Frustrating spins 1/2 on an 8-site fragment of the face-centred cubic lattice

All 8 sites have spin s = 1/2. H = Σ J Sᵢ·Sⱼ over 17 bonds:
J = 1 on 1–2, 1–3, 1–5, 1–6, 1–7, 2–4, 3–4, 4–7, 5–8, 6–8, 7–8
J = x on 2–5, 2–7, 3–6, 3–7, 5–7, 6–7
As x rises from 0, bound the first point x* at which the ground state's total spin changes.

Bounds are rounded outwards (lower ones down, upper ones up), and the intercepts and slopes of the states' lines are rounded up. Percentages come from the printed bounds.

Write H = A + xB. For x ≤ 0, Lieb–Mattis applies to the sublattices {1,4,8} and {2,3,5,6,7}, of spins 3×1/2 = 3/2 and 5×1/2 = 5/2, so S = 1. Let E be the lowest energy with S = 1, and F that of the other 4 sectors. Certified diagonalization (<0.1 s) gives, at x = 0:
S | multiplets | energy ≥ | slope ⟨B⟩ ≤
0 | 14 | −3.421 | −0.166
1 | 28 | −4.142 | 1.347
2 | 20 | −2.645 | 1.394
3 | 7 | −0.531 | 1.471
4 | 1 | 2.749 | 1.501

Split B into solvable pieces, with S(…) summing spins:
  0.5 S(2,5,7)² ≥ 0.5×(1/2)×(3/2) = 0.375; likewise S(3,6,7)²
Subtract the squares' s(s+1) terms, 3×0.75 = 2.25. So B ≥ 2×0.375 − 2.25 = −1.5. By Weyl, F ≥ −3.421 − 1.5x while E's state at x = 0 gives E ≤ −4.141 + 1.347x, so x* ≥ 0.72/2.847 ≥ 0.252.

E and F are concave, so they lie above their chords and below their states' lines ⟨A⟩ + x⟨B⟩. The spin holds while one of E's lines is under F's chords, and has changed once one of F's lines is under E's chords. A coarse scan first finds the spin changed at x = 0.5, so start there.
x = 0.5: E ≥ −3.496 with line −4.1 + 1.211x, and F ≥ −3.534 (S = 0) with line −3.383 − 0.299x.
  −4.1 + 1.211x minus F's chord is −0.679 at 0 and 0.0395 at 0.5, so x* ≥ 0.5×0.679/0.7185 ≥ 0.4725.
  −3.383 − 0.299x minus E's chord is 0.759 at 0 and −0.0365 at 0.5, so x* ≤ 0.5×0.759/0.7955 ≤ 0.4771.
x = 0.475: E ≥ −3.5262 with line −4.1065 + 1.222x, and F ≥ −3.526 (S = 0) with line −3.388 − 0.2903x.
  [0, 0.475] is safe: at worst, at 0.475, −3.52605 < −3.52600.
  −4.1065 + 1.222x minus F's chord is −0.00005 at 0.475 and 0.0385 at 0.5, so x* ≥ 0.475 + 0.025×0.00005/0.03855 ≥ 0.4750.
  −3.388 − 0.2903x minus E's chord is 0.0003075 at 0.475 and −0.03715 at 0.5, so x* ≤ 0.475 + 0.025×0.0003075/0.0374575 ≤ 0.4753.

So 0.4750 ≤ x* ≤ 0.4753. The width is 0.063% of the lower end, and Weyl's bound reached 53% of that end. To first order in x, S = 0 would cross at (−3.421 + 4.142)/(1.347 + 0.166) ≈ 0.477. Classical spins start to cant near 0.444. Further diagonalization finds a ground state with S = 0 at x = 0.477, 0.5, 1, 1.5, 2, 3, 5 and 10.